Weighted Anderson clusters for a spin-½ Heisenberg strip with five sites and one triangle per cell

Each cell n ∈ ℤ has spins aₙ, bₙ, cₙ, dₙ and fₙ of length ½ (ħ = 1), and

H = Σₙ [aₙ·bₙ + bₙ·cₙ + aₙ·cₙ + bₙ·dₙ + fₙ·bₙ₊₁ + dₙ·fₙ].

Bound the ground-state energy per cell, e, by sharing each coupling among its copies in a finite cluster, equally and then optimally.

Gaps come from the printed, rounded bounds.

If the translates of K add up to H, then e is at least K's lowest level. All bounds are verified and rounded outwards. On the consecutive sites a₁, b₁, c₁, d₁, f₁, a₂, b₂ (written a₁…b₂), equal shares give

K = (1/2) (a₁·b₁ + a₂·b₂) + b₁·c₁ + a₁·c₁ + b₁·d₁ + f₁·b₂ + d₁·f₁.

The sectors of K begin at −2.4895 for total spin ½ (14 multiplets), −1.840 for 3/2 (14), −0.439 for 5/2 (6) and 1.5 for 7/2 (1). So e ≥ −2.490.

The lowest multiplet has ⟨a₁·b₁⟩ = 0.15 and ⟨a₂·b₂⟩ = −0.35. To first order, moving part of a positive coupling to a copy with a higher mean raises the level. Optimizing and rounding gives

K = a₁·b₁ + b₁·c₁ + a₁·c₁ + b₁·d₁ + f₁·b₂ + d₁·f₁.

The sectors of K begin at −(3 + √3)/2 ≈ −2.36603 for total spin ½, −1.938 for 3/2, −0.607 for 5/2 and 1.5 for 7/2. So e ≥ −2.367. These shares leave a₂ out altogether.

Matrix-product states of bond dimension χ give e ≤ −1.738 (χ = 2), −2.042 (χ = 4), −2.074 (χ = 8), −2.078 (χ = 16) and −2.079 (χ = 32 to 48). For 13 of the 36 clusters tried, picked by their results, the table has the lower bound with equal shares, that level's total spin, and the bound with optimized shares. A gap is the distance to −2.079 as a fraction of |e| ≈ 2.079.

cluster | spins | states | equal shares | total spin | gap | optimized | gap | time
d₁…d₂ | 6 | 64 | −2.367 | 0 | 14% | −2.367 | 14% | 0.02 s
d₁…f₂ | 7 | 128 | −2.152 | ½ | 3.5% | −2.152 | 3.5% | 0.02 s
a₁…c₂ | 8 | 256 | −2.367 | 0 | 14% | −2.367 | 14% | 0.02 s
b₁…d₂ | 8 | 256 | −2.508 | 0 | 21% | −2.152 | 3.5% | 0.05 s
c₁…f₂ | 8 | 256 | −2.152 | degenerate | 3.5% | −2.152 | 3.5% | 0.02 s
d₁…a₃ | 8 | 256 | −2.152 | degenerate | 3.5% | −2.152 | 3.5% | 0.01 s
f₁…b₃ | 8 | 256 | −2.508 | 0 | 21% | −2.152 | 3.5% | 0.05 s
a₁…d₂ | 9 | 512 | −2.152 | ½ | 3.5% | −2.152 | 3.5% | 0.02 s
a₁…f₂ | 10 | 1024 | −2.326 | 0 | 12% | −2.152 | 3.5% | 0.04 s
d₁…d₃ | 11 | 2048 | −2.169 | ½ | 4.3% | −2.120 | 2.0% | 0.07 s
d₁…f₃ | 12 | 4096 | −2.178 | 0 | 4.8% | −2.120 | 2.0% | 0.2 s
c₁…f₃ | 13 | 8192 | −2.178 | ½ | 4.8% | −2.120 | 2.0% | 0.4 s
a₁…d₃ | 14 | 16384 | −2.178 | 0 | 4.8% | −2.120 | 2.0% | 1 s

So −2.120 ≤ e ≤ −2.079. The lower bound comes from the row d₁…f₃, whose shares are listed below. The cluster a₁…c₂, which cuts f₀·b₁ on the left and b₂·d₂ on the right, leaves an optimized gap of 0.288, which is 3.9 times the 0.073 of c₁…f₂, which cuts b₁·c₁, a₁·c₁, b₁·d₁ on the left and f₂·b₃ on the right.

On d₁…f₃, the rounded shares below, listed from left to right, prove e ≥ −2.120. At the optimum, some state of the lowest level gives all copies of a term one mean. The means are uncertified.

term | copies' means at equal shares | new shares | common mean at the optimum | trial state
aₙ·bₙ | 0.00, 0.00 | 0.51, 0.49 | 0.000 | 0.000
bₙ·cₙ | 0.00, 0.00 | 0.51, 0.49 | 0.000 | 0.000
aₙ·cₙ | −0.75, −0.75 | 0.5, 0.5 | −0.750 | −0.750
bₙ·dₙ | −0.60, −0.34 | 0.64, 0.36 | −0.453 | −0.443
fₙ·bₙ₊₁ | −0.34, −0.60 | 0.36, 0.64 | −0.453 | −0.443
dₙ·fₙ | −0.63, −0.23, −0.63 | 0.11, 0.78, 0.11 | −0.464 | −0.443

Periodic rings have the uncertified energies per cell −2.1514 for 2 cells (below [−2.120, −2.079]) and −2.0158 for 3 (above).

With coupling J on dₙ·fₙ, the cluster a₁…b₂ has these rounded best shares. The upper bounds use χ ≤ 16.

J | equal-share bound | shares of aₙ·bₙ | e ≥ | e ≤
0.25 | −2.352 | 1, 0 | −2.257 | −1.808
0.5 | −2.377 | 1, 0 | −2.277 | −1.883
1.5 | −2.697 | 1, 0 | −2.527 | −2.322
2 | −2.977 | 1, 0 | −2.75 | −2.603